Sums of squares for the gap of a qubit chain with a matrix-product ground state

On an infinite chain with the states |0⟩, |1⟩, Ω has amplitudes ⋯A(s₁)A(s₂)⋯, where
A(0) = [[1,−1], [0,−1]]
A(1) = [[1,0], [1,1]]
In H = Σhᵢ, each h projects 3 adjacent sites on the kernel of their density matrix in Ω. Bound the bulk gap Δ.

All bounds are rounded outwards (lower ones down, upper ones up). The percentage width comes from the printed bounds, as does the percentage after “at least”, which is rounded down.

The entries of A(s₁)A(s₂)A(s₃) give the 3-site states that occur in Ω:
(1,1): |000⟩ + |001⟩ − |011⟩ + |100⟩ + |110⟩ + |111⟩
(1,2): −|000⟩ + |010⟩ − |011⟩ − |101⟩ − |110⟩
(2,1): |001⟩ − |010⟩ − 2|011⟩ + |100⟩ − |101⟩ + 2|110⟩ + 3|111⟩
(2,2): −|000⟩ + |001⟩ + 2|010⟩ − |011⟩ + |100⟩ − 2|101⟩ − 3|110⟩ + |111⟩
They span 4 of 8 dimensions. Products of length 2 span all 2×2 matrices and 3 sites have exactly 4 zero-energy states. So on any longer stretch those differ only by their end indices, and Ω is the infinite chain's only one. The range of h is the orthogonal complement, spanned by these orthogonal vectors (squared norms in brackets):
φ₁ = |001⟩ − |100⟩ (2)
φ₂ = |010⟩ + |011⟩ − |101⟩ + |110⟩ (4)
φ₃ = |001⟩ − 2|010⟩ + |100⟩ − 2|101⟩ − 2|111⟩ (14)
φ₄ = 28|000⟩ − 16|001⟩ − 3|010⟩ − 7|011⟩ − 16|100⟩ − 17|101⟩ − 7|110⟩ + 4|111⟩ (1708)

The transfer map E(X) = ΣA(s)XA(s)ᵀ is [[2,−1,−1,1], [1,0,0,1], [1,0,0,1], [1,1,1,2]] on X₁₁,X₁₂,X₂₁,X₂₂. From x²(x − 1)(x − 3) = 0 its top eigenvalue is λ = 3, with left eigenvector L = diag(1, 1) and right R = [[1,2], [2,5]]. The next in modulus is 1, so the correlation length is 0.910.

Upper bound. Superpose, with phases zˣ = e^(ikx), the states in which site x has B in place of A, where B(0) = 3e₁₁ + e₁₂ + e₂₁, B(1) = −e₁₂ in matrix units eᵢⱼ. A term of H feels only the copies with B under it, and each φ contributes:
φ | N = ⟨φ|BAA + zABA + z²AAB⟩ | tr(N†LNR)/‖φ‖²
φ₁ | (−1−2z²)e₁₁ + (−3+5z−2z²)e₁₂ + (−5z−z²)e₂₁ + (−1+5z−z²)e₂₂ | 144 − 190 cos k + 55 cos 2k
φ₂ | (7−5z+2z²)e₁₁ + (−3+2z²)e₁₂ + (2−5z+3z²)e₂₁ + (−1+3z²)e₂₂ | 191/4 − 40 cos k − (3/2) cos 2k
φ₃ | (−7+4z²)e₁₁ + (5−5z+4z²)e₁₂ + (−2−5z+9z²)e₂₁ + (1−5z+9z²)e₂₂ | 690/7 − (650/7) cos k + (65/7) cos 2k
φ₄ | (35−105z+34z²)e₁₁ + (81−60z+34z²)e₁₂ + (18−165z−25z²)e₂₁ + (19+80z−25z²)e₂₂ | 127327/1708 − (37280/427) cos k + (18173/854) cos 2k
The sum 22257/61 − (25020/61) cos k + (5128/61) cos 2k, over λ³tr(LR) = 162, is the energy per site: 2365/9882 at k = 0. Less their component −5/9 along Ω, copies 0,1,2,3 sites apart overlap by 119/81, −52/81, 4/27, 4/81, and the Fourier sum of all overlaps is the squared norm per site, 17/27. So Δ ≤ 0.381. The single mode Σₓe^(ikx)(Oₓ − ⟨O⟩)Ω with O = |1⟩⟨0| and k = 0 gives 0.983. Optimizing B on 1, 2, 3, 4, 5, 6 sites (4, 8, 16, 32, 64, 128 parameters, 0.1 s) gives Δ ≤ 0.3788, 0.3752, 0.3739, 0.3735, 0.3734, 0.3734 at k = 0.

A short certificate, checked exactly, is M = 0.15{h₁,h₂} + 0.65{h₂,h₃} + 0.2{h₃,h₄} + 0.5{h₁,h₃} + 0.5{h₂,h₄} + {h₁,h₄} + 0.05h₁ + 0.38h₂ + 0.4h₃ + 0.07h₄ ≥ 0, with h² = h. The anticommutators have total weight 1 at each distance up to 3, as in H², and farther terms commute and have products ≥ 0. So the translates of M add up to at most H² − 0.1H, and Δ ≥ 0.1.

Lower bounds. Let εₘ be the least nonzero level of m consecutive terms with open ends. Terms more than 2 apart commute, so their products are ≥ 0, and ‖h‖ ≤ 1. Squaring the block and adding its translates, as Knabe did, then gives Δ ≥ (mεₘ − 2²)/(m − 2), which no length below makes positive. More flexibly, a semidefinite program makes Σᵢⱼhᵢhⱼ/(m − |i − j|) − γΣhᵢ/m + Y⊗1 − 1⊗Y ≥ 0 on the block, where Y acts on the excited states of m − 1 terms, within each class of strings that they connect. Over all translates Y cancels and only distant products are missing, so H² ≥ γH and Δ ≥ γ.
m | largest matrix | εₘ ≥ | unknowns in Y | γ | seconds
3 | 32 | 0.2873 | 78 | 0.224 | 0.02
4 | 64 | 0.2586 | 406 | 0.309 | 0.2
5 | 128 | 0.2613 | 1830 | 0.354 | 2
6 | 256 | 0.2742 | 7750 | 0.3690 | 70
7 | 512 | 0.2892 | – | not run | 0.1

What mattered at m = 5. Each version of that inequality is limited by a worst block state (uncertified), whose products at distance 0, 1, … add up to about the best γ, in units of its energy. With Y = 0 it has 8.4, 25.1, 33.0, 25.1, 8.4% of its energy on successive terms, whereas Y forces equal shares.
version | products by distance | γ
Y = 0 | 1.0000, −0.9476, 0.0339, 0.0067, 0.0007 | 0.0937
no products beyond distance 2 | 1.000, −0.833, 0.068 | 0.235
full | 1.000, −0.711, 0.038, 0.018, 0.010 | 0.354

So 0.3690 ≤ Δ ≤ 0.3734, a width of 1.2% of the upper bound. The level ε₇ ≤ 0.2893, with 5, 14, 20, 22, 20, 14, 5% of its energy on successive terms, lies at least 21% below Δ: the ends put it inside the bulk gap. A ring of 14 sites has gap 0.373 (uncertified).